A donor with 15 nuclei, in a field

An electron spin 1/2 has H = 200 Sᶻ + Σ A S·I (model values, MHz) with 1 × ³¹P (I = 1/2, A = 50), 2 × ²⁹Si (I = 1/2, A = 10) and 12 × ²⁹Si (I = 1/2, A = 8). Bound the lowest energy E at M = Sᶻ + Σ Iᶻ = −6, 0 and 4.

Bounds are rounded outwards (lower ones down, upper ones up), and the pieces' minima and the coefficients in Hψ/ψ are rounded down. Gains and percentages come from the printed bounds.

A star of bonds has no sign problem, so by Perron–Frobenius each group's total spin K is maximal in the lowest state, K = (1/2, 1, 6). Give each a piece A S·K + βSᶻ − μm, with m = Sᶻ + Kᶻ. These sum to H − μM if Σβ = 200 + 2μ, and then E ≥ μM + the sum of their minima. Their lower Breit–Rabi levels are −A/4 − μm − ½√(A²(K+½)² + 2Aβm + β²), or AK/2 ± β/2 − μm in the stretched states m = ±(K+½). With μ = 0, β = (136, 33, 31) gives E ≥ −84.950 − 22.774 − 41.979 = −149.703 at every M.

Barta's bound is E ≥ min Hψ/ψ for any ψ > 0, with the off-diagonal elements made negative. View a group as 2K qubits with n up, and take ψ = Π zⁿ. To the diagonal energy, flip-flops add −Σ|A|z(2K − n)/2 with the electron up, and −Σ|A|n/(2z) with it down.

M = −6. The basis state Sᶻ = −1/2, Kᶻ = (1/2, 0, −6) gives E ≤ −(200 + 50×1/2 − 8×6)/2 = −88.5. With μ = −8.4 the minima are:
  A = 50, β = 84, at m = 0: −12.5 − ½√(50² + 84²) ≥ −61.378
  A = 10, β = 16.2, at m = −1/2: −2.5 − 4.2 − ½√(15² − 162 + 16.2²) ≥ −15.720
  A = 8, β = 83, at m = −11/2: −2 − 46.2 − ½√(52² − 7304 + 83²) ≥ −72.122
So E ≥ −61.378 − 15.720 − 72.122 + 50.4 = −98.82. With z = (4, 1.6, 0.99), Hψ/ψ is at least:
  electron up, Σn = 1: −105.02 + 125n₁ + 13n₂ + 7.96n₃, least at (0, 0, 1): −97.06
  electron down, Σn = 2: −58.5 − 31.25n₁ − 8.125n₂ − 8.041n₃, least at (1, 1, 0): −97.875
So E ≥ −97.875 by Barta. Diagonalizing 8 states certifies [−93.6759, −93.6758], with ⟨Kᶻ⟩ ≈ (0.45, −0.50, −5.49).

M = 0. The basis state Sᶻ = −1/2, Kᶻ = (1/2, 1, −1) gives E ≤ −(200 + 50×1/2 + 10×1 − 8×1)/2 = −113.5. With μ = −3.8 the minima are:
  A = 50, β = 81, at m = 0: −12.5 − ½√(50² + 81²) ≥ −60.095
  A = 10, β = 18, at m = 1/2: −2.5 + 1.9 − ½√(15² + 180 + 18²) ≥ −14.100
  A = 8, β = 93.4, at m = −3/2: −2 − 5.7 − ½√(52² − 2241.6 + 93.4²) ≥ −55.622
So E ≥ −60.095 − 14.100 − 55.622 = −129.817. With z = (3.89, 3.89, 3.89), Hψ/ψ is at least:
  electron up, Σn = 7: −264.37 + 122.25n₁ + 24.45n₂ + 19.56n₃, least at (0, 0, 7): −127.45
  electron down, Σn = 8: −58.5 − 31.427n₁ − 6.286n₂ − 5.029n₃, least at (1, 2, 5): −127.644
So E ≥ −127.644 by Barta. Diagonalizing 12 states certifies [−120.5858, −120.5857], with ⟨Kᶻ⟩ ≈ (0.46, 0.56, −0.56).

M = 4. The basis state Sᶻ = −1/2, Kᶻ = (1/2, 1, 3) gives E ≤ −(200 + 50×1/2 + 10×1 + 8×3)/2 = −129.5. With μ = −2.7 the minima are:
  A = 50, β = 100, at m = 0: −12.5 − ½√(50² + 100²) ≥ −68.402
  A = 10, β = 23, at m = 1/2: −2.5 + 1.35 − ½√(15² + 230 + 23²) ≥ −16.835
  A = 8, β = 71.6, at m = 5/2: −2 + 6.75 − ½√(52² + 2864 + 71.6²) ≥ −46.958
So E ≥ −68.402 − 16.835 − 46.958 − 10.8 = −142.995. With z = (4.9, 7.8, 10), Hψ/ψ is at least:
  electron up, Σn = 11: −622 + 147.5n₁ + 44n₂ + 44n₃, least at (0, 2, 9): −138
  electron down, Σn = 12: −58.5 − 30.103n₁ − 5.642n₂ − 4.4n₃, least at (1, 2, 9): −139.487
So E ≥ −139.487 by Barta. Diagonalizing 12 states certifies [−135.0136, −135.0135], with ⟨Kᶻ⟩ ≈ (0.48, 0.84, 3.16).

Each bound's distance from the upper end of E's enclosure, relative to that end's gain below the basis state. The last two bounds optimize a log ψ that is quadratic in the n's:
M | gain | pieces | Barta | quadratic, lower | quadratic, upper
−6 | 5.1758 | 99.4% | 81% | −93.6759 (<0.01%) | −93.6758 (<0.01%)
0 | 7.0857 | 130% | 99.6% | −120.85 (3.7%) | −120.5810 (0.066%)
4 | 5.5135 | 145% | 81% | −135.20 (3.4%) | −135.0119 (0.029%)